Stability against breakup of α p p̄ π⁻ μ⁻

Five point charges move in continuous three-dimensional space, with H = Σ pᵢ²/2mᵢ + Σᵢ<ⱼ qᵢqⱼ/rᵢⱼ and ħ = 1. Particles 1 to 5 are α, p, p̄, π⁻, μ⁻, with charges +2, +1, −1, −1, −1 and masses 35.28, 8.88, 8.88, 1.321, 1 in muon masses, so that energies are in muonic hartree. Only Coulomb forces act, and nothing decays. E is the bottom of the spectrum, at zero total momentum. Labels such as 13 name groups of particles. Is there a bound state, and by how much?

All bounds are rounded outwards (lower ones down, upper ones up), with T and the required −V rounded up. Percentages come from the printed numbers and, except the first trial function's, are rounded down.

By the HVZ theorem the continuum starts at the lowest breakup into two fragments. A trial energy proves binding only against lower bounds on those. A fragment with no attraction counts as 0, and a pair with attraction −g/r and ν = 1/mᵢ + 1/mⱼ has −g²/(2ν). Triples are bounded below by a verified local energy (Barta) or by their pairs, and quadruples by a splitting into triples. Upper bounds come from Gaussians or from their own breakups. Rounded outwards:
13 (α p̄): g = 2, ν = 1/35.28 + 1/8.88, energy [−14.1887, −14.1886]
14 (α π⁻): g = 2, ν = 1/35.28 + 1/1.321, energy [−2.5467, −2.5466]
15 (α μ⁻): g = 2, ν = 1/35.28 + 1, energy [−1.9449, −1.9448]
23 (p p̄): g = 1, ν = 1/8.88 + 1/8.88, energy −2.22
24 (p π⁻): g = 1, ν = 1/8.88 + 1/1.321, energy [−0.5750, −0.5749]
25 (p μ⁻): g = 1, ν = 1/8.88 + 1, energy [−0.4494, −0.4493]
123 (α p p̄): [−14.2076, −14.1886], not shown to be below its pair 13
124 (α p π⁻): [−2.5523, −2.5466], not shown to be below its pair 14
125 (α p μ⁻): [−1.9488, −1.9448], not shown to be below its pair 15
134 (α p̄ π⁻): [−14.8783, −14.8490], at least 4.6% below its pair 13
135 (α p̄ μ⁻): [−14.7128, −14.6860], at least 3.5% below its pair 13
145 (α π⁻ μ⁻): [−3.2975, −3.2916], at least 29% below its pair 14
234 (p p̄ π⁻): [−2.2231, −2.2200], not shown to be below its pair 23
235 (p p̄ μ⁻): [−2.2231, −2.2200], not shown to be below its pair 23
245 (p π⁻ μ⁻): [−0.5767, −0.5749], not shown to be below its pair 24
1234 (α p p̄ π⁻): [−14.9709, −14.8802]
1235 (α p p̄ μ⁻): [−14.7989, −14.7201]
1245 (α p π⁻ μ⁻): [−3.4300, −3.2916]
1345 (α p̄ π⁻ μ⁻): [−14.9154, −14.8490]
2345 (p p̄ π⁻ μ⁻): [−2.2231, −2.2200]

The breakups are:
fragments | their charges | energy
134 + 25 | 0, 0 | [−15.3277, −15.2983]
135 + 24 | 0, 0 | [−15.2878, −15.2609]
1234 + 5 | +1, −1 | [−14.9709, −14.8802]
1345 + 2 | −1, +1 | [−14.9154, −14.8490]
245 + 13 | −1, +1 | [−14.7654, −14.7635]
1235 + 4 | +1, −1 | [−14.7989, −14.7201]
123 + 45 | +2, −2 | [−14.2076, −14.1886]
145 + 23 | 0, 0 | [−5.5175, −5.5116]
235 + 14 | −1, +1 | [−4.7698, −4.7666]
234 + 15 | −1, +1 | [−4.1680, −4.1648]
1245 + 3 | +1, −1 | [−3.4300, −3.2916]
124 + 35 | +2, −2 | [−2.5523, −2.5466]
2345 + 1 | −2, +2 | [−2.2231, −2.2200]
125 + 34 | +2, −2 | [−1.9488, −1.9448]
345 + 12 | −3, +3 | 0
The lowest is 134 + 25.

A first trial function is exp(−Σ aᵢⱼrᵢⱼ²), with a₁₃ = 57, a₁₄ = 0.47, a₁₅ = 0.0072, a₂₃ = 0.038, a₂₄ = 0.0025, a₂₅ = 0.22 and the rest zero. Its kinetic energy is (3/2)Σaν ≈ (3/2)(57 × 0.1410 + 0.47 × 0.7853 + 0.0072 × 1.028 + 0.038 × 0.2252 + 0.0025 × 0.8696 + 0.22 × 1.113) ≈ 13.00. Each ⟨1/r⟩ is √(8/(πΩ)), where Ω is the pair's resistance in a network of conductances aᵢⱼ: Ω₁₂ = 21.08, Ω₁₃ = 0.01754, Ω₁₄ = 2.117, Ω₁₅ = 24.17, Ω₂₃ = 21.07, Ω₂₄ = 22.98, Ω₂₅ = 4.423, Ω₃₄ = 2.134, Ω₃₅ = 24.16, Ω₄₅ = 26.07. The potential energy is 2 × 0.3476 − 2 × 12.05 − 2 × 1.097 − 2 × 0.3246 − 0.3476 − 0.3329 − 0.7588 + 1.092 + 0.3247 + 0.3125 ≈ −25.96. The total, about −12.96, is 15% short of −15.3277.

Sums of such Gaussians, with every aᵢⱼ locally optimized as a random search adds terms, under a growing cap on their widths, give in ball arithmetic the upper bounds U. Margins are relative, and rounded down.
Gaussians | U | margin below −15.3277 | below −15.2983 (no proof) | seconds
1 | −12.94 | −15.6% | −15.5% | 0.08
4 | −15.07 | −1.69% | −1.50% | 0.4
12 | −15.22 | −0.703% | −0.512% | 1.1
35 | −15.2576 | −0.458% | −0.267% | 2.3
100 | −15.2609 | −0.436% | −0.245% | 5.6
300 | −15.3761 | 0.315% | 0.508% | 27
With one Gaussian, this search didn't improve on the function above.

U first passes −15.3277 with 300 Gaussians. The system is bound, by at least 0.0484. A separate splitting of H into triples gives E ≥ −15.866, so the binding energy is at most 0.568.

In the last trial state (⟨1/r⟩ is rounded so as to raise the energy, and ⟨r⟩ is uncertified):
pairs | qᵢqⱼ | ⟨1/r⟩ | ⟨r⟩ | ⟨r⟩ of the pair alone
12 | +2 | 0.63703 | 1.81 | –
13 | −2 | 14.168 | 0.106 | 0.106
14 | −2 | 1.0957 | 1.41 | 0.589
15 | −2 | 0.80266 | 1.85 | 0.771
23 | −1 | 0.63728 | 1.81 | 0.338
24 | −1 | 0.88707 | 1.68 | 1.30
25 | −1 | 0.79438 | 1.84 | 1.67
34 | +1 | 1.0777 | 1.41 | –
35 | +1 | 0.79582 | 1.86 | –
45 | +1 | 0.55337 | 2.34 | –
Its potential energy is thus V ≤ −30.750, and its kinetic energy is found to be T ≤ 101.25/m₁ + 0.78254/m₂ + 100.42/m₃ + 0.83752/m₄ + 0.47674/m₅. For other masses the same state, best dilated, gives E ≤ −V²/(4T). That proves binding if it's below each breakup whose fragments don't have opposite charges, since a 1/r tail binds any that do. For a fragment of three or more, lighter particles keep the lower bound, and ones f times as heavy at worst multiply it by f. For example:
change | T | E ≤ | those breakups ≥ | verdict
m₁ × 0.97 | 15.467 | −15.283 | −15.328 (134 + 25) | undecided
m₁ × 1.03 | 15.294 | −15.456 | −15.775 (134 + 25) | undecided
m₃ × 0.97 | 15.728 | −15.029 | −15.328 (134 + 25) | undecided
m₃ × 1.03 | 15.048 | −15.709 | −15.775 (134 + 25) | undecided
m₄ × 0.97 | 15.397 | −15.353 | −15.328 (134 + 25) | bound
m₄ × 1.03 | 15.359 | −15.391 | −15.775 (134 + 25) | undecided
m₅ × 0.97 | 15.393 | −15.357 | −15.316 (134 + 25) | bound
m₅ × 1.03 | 15.364 | −15.386 | −15.730 (135 + 24) | undecided
At the original masses it's enough that −V ≥ 30.706 > √(4 × 15.378 × 15.3277). The repulsions add up to at most 3.701 and can only raise thresholds, so they could all be 1.1% stronger.